3 to 13 fermions held together by springs and a Gaussian core in one dimension

N identical fermions move in the one-dimensional continuum at zero total momentum, with H = Σpᵢ²/2m + Σv(rᵢⱼ) over all pairs and v(r) = r² + 2 exp(−(r/0.5)²). Units are ħ = m = 1. They have two spin states. Bound the bottom E of the spectrum when these hold 2 + 1, 4 + 4, 5 + 5 or 7 + 6 particles.

Bounds are rounded outwards (lower ones down, upper ones up), with each boson energy in the summary rounded up. Gaps come from the printed numbers.

Pairs. At zero total momentum H is the sum over pairs of ap² + v with a = 2/N (Hall–Post), so an even pair is above that operator's lowest even level, and an odd pair above its lowest odd one. Even pairs outnumber odd ones by at most Σ(column − row) over the Young diagram whose columns are the spin populations.
Stars. H is also half the sum, over each choice of a central particle, of the others moving independently around it in ap² + v with a = 1/(N − 1) (Lévy-Leblond). They must fill its levels by Pauli's rule. Let Fₙ be the sum of the lowest n, and F′ₙ the same for particles that must vanish at the centre, which see each odd level twice. A spin state with n particles then contributes [(N − n)Fₙ + nF′ₙ₋₁]/2.
Upper bounds come from determinants of oscillator orbitals, the lowest being exp(−r²/2s). With Q quanta, their internal kinetic energy is (Q + (1/2)(N − 1))/2s, and their potential energy is a sum of Talmi integrals Iₖ, the means of v in the densities r²ᵏ exp(−r²/2s). As v is convex in r², any tangent α + λr² lies below it, and that solvable problem bounds E from the same side (envelope theory).

N = 2 + 1. At a = 2/3 the even and odd levels are at least 1.663 and 2.654. The diagram gives 0, so on average at least 1.5 of the 3 pairs are odd, and E ≥ 1.5 × 1.663 + 1.5 × 2.654 ≥ 6.475. At a = 1/2 the lowest states are at or above 1.584, 2.357 and 3.950, so E ≥ 0.5 F₂ + F′₁ + F₁ = 0.5 × 3.941 + 1 × 2.357 + 1 × 1.584 ≥ 5.911. The determinant has Q = 1 and ⟨H⟩ = 1/s + (3/2)I₀ + (3/2)I₁. At s = 0.487, I₀, I₁, … ≈ 1.390877, 1.645615, so ⟨H⟩ ≈ 2.0534 + 4.5547 and E ≤ 6.609. The tangent at r = 0.956 has α ≈ 0.2406 and λ ≈ 0.7933, so E ≥ 3α + 2√(6λ) ≥ 5.085.

N = 4 + 4. At a = 1/4 the even and odd levels are at least 1.435 and 1.821. The diagram gives −8, so at least 18 of the 28 pairs are odd, and E ≥ 10 × 1.435 + 18 × 1.821 ≥ 47.12. At a = 1/7 the lowest states are at or above 1.340, 1.529, 2.456, 2.993 and 3.757, so E ≥ 4 F₄ + 4 F′₃ = 4 × 8.318 + 4 × 6.051 ≥ 57.47. The determinant has Q = 12 and ⟨H⟩ = 7.75/s + ⟨V⟩. At s = 0.283, ⟨H⟩ ≈ 27.39 + 48.46 and E ≤ 75.85. The tangent at r = 1.08 has α ≈ 0.1067 and λ ≈ 0.9247, so E ≥ 28α + 15.5√(16λ) ≥ 62.60.

N = 5 + 5. At a = 1/5 the even and odd levels are at least 1.396 and 1.692. The diagram gives −15, so at least 30 of the 45 pairs are odd, and E ≥ 15 × 1.396 + 30 × 1.692 ≥ 71.70. At a = 1/9 the lowest states are at or above 1.300, 1.429, 2.273, 2.708, 3.382 and 3.979, so E ≥ 5 F₅ + 5 F′₄ = 5 × 11.092 + 5 × 8.274 ≥ 96.83. The determinant has Q = 20 and ⟨H⟩ = 12.25/s + ⟨V⟩. At s = 0.25, ⟨H⟩ ≈ 49.000 + 82.241 and E ≤ 131.25. The tangent at r = 1.12 has α ≈ 0.079678 and λ ≈ 0.94704, so E ≥ 45α + 24.5√(20λ) ≥ 110.21.

N = 7 + 6. At a = 2/13 the even and odd levels are at least 1.352 and 1.562. The diagram gives −30, so at least 54 of the 78 pairs are odd, and E ≥ 24 × 1.352 + 54 × 1.562 ≥ 116.7. At a = 1/12 the lowest states are at or above 1.254, 1.333, 2.099, 2.428, 3.015, 3.514, 4.074 and 4.620, so E ≥ 3 F₇ + 3.5 F′₆ + 3.5 F₆ + 3 F′₅ = 3 × 17.717 + 3.5 × 14.550 + 3.5 × 13.643 + 3 × 11.036 ≥ 184.9. The determinant has Q = 36 and ⟨H⟩ = 21/s + ⟨V⟩. At s = 0.215, ⟨H⟩ ≈ 97.7 + 152.8 and E ≤ 250.5. The tangent at r = 1.18 has α ≈ 0.05009 and λ ≈ 0.9695, so E ≥ 78α + 42√(26λ) ≥ 214.7.

Summary. The first bound puts every pair in the even level. The gap is between the best lower bound and the upper one, relative to the trial state's kinetic energy.
N | no Pauli rule | parity | stars | envelope | upper bound | gap
2 + 1 | 4.989 | 6.475 | 5.911 | 5.085 | 6.609 | 6.5% (parity)
4 + 4 | 40.18 | 47.12 | 57.47 | 62.60 | 75.85 | 48% (envelope)
5 + 5 | 62.82 | 71.70 | 96.83 | 110.21 | 131.25 | 43% (envelope)
7 + 6 | 105.4 | 116.7 | 184.9 | 214.7 | 250.5 | 37% (envelope)
Subtracting the energy of a Gaussian state of as many bosons proves that antisymmetry costs at least 6.475 − 5.124 = 1.351 for N = 3, 62.60 − 42.54 = 20.06 for N = 8, 110.21 − 67.19 = 43.02 for N = 10 and 214.7 − 114.6 = 100.1 for N = 13.